Sturmian bounds for H₇⁶⁺ as a piece of the square lattice

Nuclei 1–7, each of charge 1, are fixed in the xy plane at (0,0), (0,1), (1,1), (1,2), (2,2), (3,2) and (3,3), in units of 0.8. An electron in ℝ³, at distances r₁, …, r₇ from them, has H = −½Δ − 1/r₁ − … − 1/r₇ in atomic units. We enclose its ground energy E.

Bounds are rounded outwards (lower ones down, upper ones up), and the ratios Mv/v up for E's lower bound and down for its upper one. Gaps and percentages of −E come from the printed bounds.

The point group is Cs, and no two sites are equivalent. The table gives the distances Rᵢⱼ, the potential of the other charges Zⱼ, and ⟨H⟩ (rounded up) in each nucleus's own 1s orbital. Distances, overlaps and matrices are shown rounded, but used unrounded.
site | to 1 | to 2 | to 3 | to 4 | to 5 | to 6 | to 7 | Σ Zⱼ/Rᵢⱼ | 1s energy
1 | 0 | 0.8 | 1.13 | 1.79 | 2.26 | 2.88 | 3.39 | 3.78 | −3.56
2 | 0.8 | 0 | 0.8 | 1.13 | 1.79 | 2.53 | 2.88 | 4.68 | −4.02
3 | 1.13 | 0.8 | 0 | 0.8 | 1.13 | 1.79 | 2.26 | 5.27 | −4.40
4 | 1.79 | 1.13 | 0.8 | 0 | 0.8 | 1.6 | 1.79 | 5.13 | −4.36
5 | 2.26 | 1.79 | 1.13 | 0.8 | 0 | 0.8 | 1.13 | 5.27 | −4.40
6 | 2.88 | 2.53 | 1.79 | 1.6 | 0.8 | 0 | 0.8 | 4.43 | −3.89
7 | 3.39 | 2.88 | 2.26 | 1.79 | 1.13 | 0.8 | 0 | 3.78 | −3.56
Site 3 gives E ≤ −4.40, and merging all 7 units of charge gives E ≥ −24.5.

In the inner product of −½Δ + k²/2, k/rᵢ = Σₙ Pᵢₙ/n, where Pᵢₙ projects on the n² Sturmians of shell n about site i (hydrogen orbitals, all with exponent k). So H ≥ −k²/2 exactly when K = Σ ZᵢPᵢₙ/n is at most k (Birman–Schwinger). Past shell N, replacing 1/n by 1/(N+1) raises K and gives a lower bound on E, while replacing it by 0 gives an upper bound. As Σₙ Pᵢₙ = 1, either leaves a finite matrix.

For N = 1, K ≤ 3.5 + ½Σ ZᵢPᵢ₁, and that sum's nonzero eigenvalues are those of Mᵢⱼ = S(Rᵢⱼ)Zⱼ, with the overlap S(R) = (1+kR)e^(−kR). For a positive v, the top one lies between the least and greatest (Mv)ᵢ/vᵢ (Collatz–Wielandt). At k = 4.2, S(0.8) = 0.151, S(1.13) = 0.050, S(1.6) = 0.0093, S(1.79) = 0.0046, S(2.26) = 0.00078 and the rest are under 0.0005. Here are M and a v:
M | 1 | 2 | 3 | 4 | 5 | 6 | 7 | v | Mv/v
1 | 1 | 0.151 | 0.050 | 0.005 | 0.001 | <0.001 | <0.001 | 3 | 1.276
2 | 0.151 | 1 | 0.151 | 0.050 | 0.005 | <0.001 | <0.001 | 4 | 1.320
3 | 0.050 | 0.151 | 1 | 0.151 | 0.050 | 0.005 | 0.001 | 4 | 1.394
4 | 0.005 | 0.050 | 0.151 | 1 | 0.151 | 0.009 | 0.005 | 4 | 1.366
5 | 0.001 | 0.005 | 0.050 | 0.151 | 1 | 0.151 | 0.050 | 4 | 1.345
6 | <0.001 | <0.001 | 0.005 | 0.009 | 0.151 | 1 | 0.151 | 3 | 1.322
7 | <0.001 | <0.001 | 0.001 | 0.005 | 0.050 | 0.151 | 1 | 2 | 1.338
So K ≤ 3.5 + 1.394/2 ≤ 4.2, and E ≥ −8.82.
For the upper bound, K ≥ Σ ZᵢPᵢ₁. At k = 2.25, S(0.8) = 0.463, S(1.13) = 0.278, S(1.6) = 0.126, S(1.79) = 0.090, S(2.26) = 0.037, S(2.53) = 0.023, S(2.88) = 0.011 and S(3.39) = 0.0042. Here are M and a v:
M | 1 | 2 | 3 | 4 | 5 | 6 | 7 | v | Mv/v
1 | 1 | 0.463 | 0.278 | 0.090 | 0.037 | 0.011 | 0.004 | 4 | 2.421
2 | 0.463 | 1 | 0.463 | 0.278 | 0.090 | 0.023 | 0.011 | 6 | 2.304
3 | 0.278 | 0.463 | 1 | 0.463 | 0.278 | 0.090 | 0.037 | 7 | 2.382
4 | 0.090 | 0.278 | 0.463 | 1 | 0.463 | 0.126 | 0.090 | 7 | 2.356
5 | 0.037 | 0.090 | 0.278 | 0.463 | 1 | 0.463 | 0.278 | 7 | 2.328
6 | 0.011 | 0.023 | 0.090 | 0.126 | 0.463 | 1 | 0.463 | 5 | 2.356
7 | 0.004 | 0.011 | 0.037 | 0.090 | 0.278 | 0.463 | 1 | 4 | 2.309
So K reaches 2.304 ≥ 2.25, and E ≤ −2.53125.

More shells, with k tuned, give these bounds in interval arithmetic. Only functions invariant under Cs are needed, as the ground state is positive.
N | functions | tail 7/(N+1) | lower | upper | gap/(−E) | time
1 | 7 | 7/2 | −8.73 | −2.64 | 110% | 80 ms
2 | 28 | 7/3 | −6.30 | −3.92 | 43% | 50 ms
3 | 70 | 7/4 | −5.76 | −4.76 | 18% | 70 ms
4 | 140 | 7/5 | −5.62 | −5.22 | 7.2% | 90 ms
6 | 392 | 1 | −5.557 | −5.488 | 1.2% | 0.3 s
8 | 840 | 7/9 | −5.547 | −5.525 | 0.40% | 1.6 s
10 | 1540 | 7/11 | −5.5441 | −5.5343 | 0.18% | 5.5 s
From N = 6 to 10 the gap falls like N^−3.8. The upper bound passes site 3's −4.40 by N = 3. An uncertified Ritz calculation in 337 Gaussians gives −5.5406.

A cut only misprices the weight beyond it. Here, uncertified, are the N = 10 trial state's weights ⟨Pᵢₙ⟩ in percent, the Gaussians' ⟨1/rᵢ⟩ = −∂E/∂Zᵢ, and the same derivative of the N = 2 lower bound.
site | n=1 | 2 | 3 | 4 | 5 | 6 | n>6 | ⟨1/rᵢ⟩ | at N=2
1 | 4.0 | 14.8 | 27.2 | 26.1 | 15.4 | 6.5 | 6.0 | 0.681 | 1.08
2 | 15.6 | 29.6 | 28.6 | 15.7 | 5.8 | 2.3 | 2.4 | 0.977 | 1.39
3 | 38.4 | 37.9 | 16.8 | 4.4 | 1.4 | 0.4 | 0.7 | 1.38 | 1.68
4 | 38.3 | 41.9 | 14.9 | 3.4 | 0.7 | 0.3 | 0.5 | 1.39 | 1.62
5 | 33.1 | 34.0 | 22.3 | 7.0 | 2.1 | 0.6 | 0.9 | 1.28 | 1.48
6 | 8.0 | 19.7 | 27.6 | 23.9 | 12.4 | 4.3 | 4.1 | 0.784 | 1.11
7 | 2.9 | 11.1 | 22.6 | 26.1 | 19.3 | 9.5 | 8.5 | 0.619 | 0.994
So ⟨−½Δ⟩ ≈ −5.541 + 0.681 + 0.977 + 1.38 + 1.39 + 1.28 + 0.784 + 0.619 ≈ 1.6. Cutting only some sites from 8 shells to 2 drops the lower bound from −5.547 to −5.752 for {7} (3.7% of −E), −5.715 for {1} (3.0%), −5.682 for {6} (2.4%), −5.627 for {2} (1.4%), −5.578 for {5} (0.56%), −5.568 for {3} (0.38%) and −5.562 for {4} (0.27%).

Changing the charge of {2}, at N = 8:
charge | E
0.25 | [−4.928, −4.909]
0.5 | [−5.114, −5.094]
0.75 | [−5.318, −5.298]
1 | [−5.547, −5.525]
1.25 | [−5.812, −5.784]
1.5 | [−6.124, −6.084]
E is concave in it, with slope −⟨1/r₂⟩. So the chords from 1 to 0.75 and 1.25 prove 0.82 ≤ ⟨1/r₂⟩ ≤ 1.15.